Critical couplings of the well e^(−2r) (1 − 2e^(−r))², from Birman–Schwinger traces

In the continuum in three dimensions, H = −∇² − g v(r) (ħ = 1, mass ½), with v(r) = e^(−2r) (1 − 2e^(−r))². Bound states with ℓ = 0 appear at couplings g₁ < g₂ < …. Bound the first two from the sums Tₙ = Σⱼ gⱼ⁻ⁿ, then repeat for v multiplied by e^(−r) and for v multiplied by r.

Bounds are rounded outwards (lower ones down, upper ones up). Percentages come from the printed numbers.

At zero energy the reduced radial function obeys f″ = −g v f. Starting from f(∞) = 1, it is regular when the Jost function D(g) = f(0) vanishes. In f = Σ(−g)ⁿfₙ, with f₀ = 1, each fₙ₊₁ is v fₙ integrated twice from infinity. With D = Σ(−g)ⁿdₙ:

v f₀ = e^(−2r) − 4e^(−3r) + 4e^(−4r)
f₁ = e^(−2r)/4 − 4e^(−3r)/9 + e^(−4r)/4
d₁ = 1/4 − 4/9 + 1/4 = 1/18 ≈ 0.05555556
v f₁ = e^(−4r)/4 − 13e^(−5r)/9 + 109e^(−6r)/36 − 25e^(−7r)/9 + e^(−8r)
f₂ = e^(−4r)/64 − 13e^(−5r)/225 + 109e^(−6r)/1296 − 25e^(−7r)/441 + e^(−8r)/64
d₂ = 1/64 − 13/225 + 109/1296 − 25/441 + 1/64 = 2819/3175200 ≈ 0.0008878181
v f₂ = e^(−6r)/64 − 433e^(−7r)/3600 + 6119e^(−8r)/16200 − 247753e^(−9r)/396900 + 147025e^(−10r)/254016 − 2041e^(−11r)/7056 + e^(−12r)/16
f₃ = e^(−6r)/2304 − 433e^(−7r)/176400 + 6119e^(−8r)/1036800 − 247753e^(−9r)/32148900 + 5881e^(−10r)/1016064 − 2041e^(−11r)/853776 + e^(−12r)/2304
d₃ = 63637/10161676800 ≈ 6.262451×10⁻⁶
d₄ ≈ 2.473029×10⁻⁸, d₅ ≈ 6.232266×10⁻¹¹, d₆ ≈ 1.088674×10⁻¹³

Decimals are shown rounded, and later steps use unrounded values. D is the determinant Π(1 − g/gⱼ) of a positive kernel, so T₁ = d₁, T₂ = d₁T₁ − 2d₂, and so on by Newton's identities:

T₂ = 1/324 − 2819/1587600 = 2081/1587600 ≈ 0.001310784
T₃ = 2081/28576800 − 2819/57153600 + 63637/3387225600 ≈ 0.00004228543
T₄ ≈ 2.3491908×10⁻⁶ − 1.1637374×10⁻⁶ + 3.479139×10⁻⁷ − 9.89212×10⁻⁸ ≈ 1.434446×10⁻⁶
T₅ ≈ 4.929611×10⁻⁸, T₆ ≈ 1.700349×10⁻⁹

Positivity means Tₙ^(−1/n) < g₁ < Tₙ₋₁/Tₙ. By Bonferroni's inequalities, the first zero of D cut off at order n is a lower bound for odd n and an upper one for even n. A validated node count gives 28.948212 < g₁ < 28.948213, and brackets give each printed bound's relative error, from the middle of that interval.

n | Tₙ^(−1/n) | Tₙ₋₁/Tₙ | zero at order n
1 | 18.0 (38%) | none | 18.0 (38%)
2 | 27.6 (4.7%) | 42.4 (46%) | none
3 | 28.70 (0.86%) | 31.0 (7.1%) | 28.14 (2.8%)
4 | 28.895 (0.18%) | 29.48 (1.8%) | 29.018 (0.24%)
5 | 28.935 (0.046%) | 29.10 (0.52%) | 28.9447 (0.012%)
6 | 28.9452 (0.010%) | 28.992 (0.15%) | 28.94835 (0.00047%)

Four traces also define a 2×2 Ritz problem, (T₁ − gT₂)(T₃ − gT₄) = (T₂ − gT₃)², or g² − 263.1984g + 6844.924 = 0. Its roots G₁ ≈ 29.259 and G₂ ≈ 233.94 give g₁ ≤ 29.26, 1.7 times closer than T₃/T₄, and g₂ ≤ 234. Taking G₂⁻⁴ ≈ 3.34×10⁻¹⁰ out of T₄ raises that trace's bound from 28.8954 to g₁ ≥ 28.8970, which removes 3.0% of its error. Taking G₁⁻² ≈ 0.0011681 out of T₂ gives g₂ ≥ 83.7, which is 16% below the node count's g₂ ≈ 99.184.

For v multiplied by e^(−r):
v f₀ = e^(−3r) − 4e^(−4r) + 4e^(−5r)
f₁ = e^(−3r)/9 − e^(−4r)/4 + 4e^(−5r)/25
d₁ = 1/9 − 1/4 + 4/25 = 19/900 ≈ 0.02111111
v f₁ = e^(−6r)/9 − 25e^(−7r)/36 + 361e^(−8r)/225 − 41e^(−9r)/25 + 16e^(−10r)/25
f₂ = e^(−6r)/324 − 25e^(−7r)/1764 + 361e^(−8r)/14400 − 41e^(−9r)/2025 + 4e^(−10r)/625
d₂ = 1/324 − 25/1764 + 361/14400 − 41/2025 + 4/625 = 21689/158760000 ≈ 0.0001366150
d₃ ≈ 4.032062×10⁻⁷, d₄ ≈ 6.667966×10⁻¹⁰
T₂ = 361/810000 − 21689/79380000 = 169/980000 ≈ 0.0001724490
T₃ = 3211/882000000 − 412091/142884000000 + 815609143/674269596000000 ≈ 1.966114×10⁻⁶
T₄ ≈ 4.150684×10⁻⁸ − 2.355912×10⁻⁸ + 8.512132×10⁻⁹ − 2.667186×10⁻⁹ ≈ 2.379267×10⁻⁸
Then g² − 687.5422g + 49567.25 = 0, so 80.52 ≤ g₁ ≤ 81.9 and, from T₂, 207 ≤ g₂ ≤ 606.

For v multiplied by r:
v f₀ = r e^(−2r) − 4r e^(−3r) + 4r e^(−4r)
f₁ = (1/4 + r/4)e^(−2r) − (8/27 + 4r/9)e^(−3r) + (1/8 + r/4)e^(−4r)
d₁ = 1/4 − 8/27 + 1/8 = 17/216 ≈ 0.07870370
v f₁ = (r/4 + r²/4)e^(−4r) − (35r/27 + 13r²/9)e^(−5r) + (499r/216 + 109r²/36)e^(−6r) − (91r/54 + 25r²/9)e^(−7r) + (r/2 + r²)e^(−8r)
f₂ = (7/512 + r/32 + r²/64)e^(−4r) − (584/16875 + 331r/3375 + 13r²/225)e^(−5r) + (413/11664 + 935r/7776 + 109r²/1296)e^(−6r) − (1087/64827 + 1237r/18522 + 25r²/441)e^(−7r) + (7/2048 + r/64 + r²/64)e^(−8r)
d₂ = 7/512 − 584/16875 + 413/11664 − 1087/64827 + 7/2048 ≈ 0.001122825
d₃ ≈ 6.917060×10⁻⁶, d₄ ≈ 2.385029×10⁻⁸
T₂ = 289/46656 − 2515600411/1120210560000 ≈ 0.003948623
T₃ ≈ 0.0003107713 − 0.00008837047 + 0.00002075118 ≈ 0.0002431520
T₄ ≈ 0.00001913696 − 4.433612×10⁻⁶ + 5.443982×10⁻⁷ − 9.540115×10⁻⁸ ≈ 0.00001515235
Then g² − 328.2817g + 5007.390 = 0, so 16.02805 ≤ g₁ ≤ 16.0368 and, from T₂, 128 ≤ g₂ ≤ 313.

In these two cases node counts give g₁ ≈ 80.725 and 16.02854, and g₂ ≈ 254.94 and 151.91, so g₂/g₁ goes from 3.43 to 3.16 and 9.48. Bargmann's 1/T₁ now falls short of g₁ by 41% and 21%, and T₂^(−1/2) by 5.7% and 0.72%.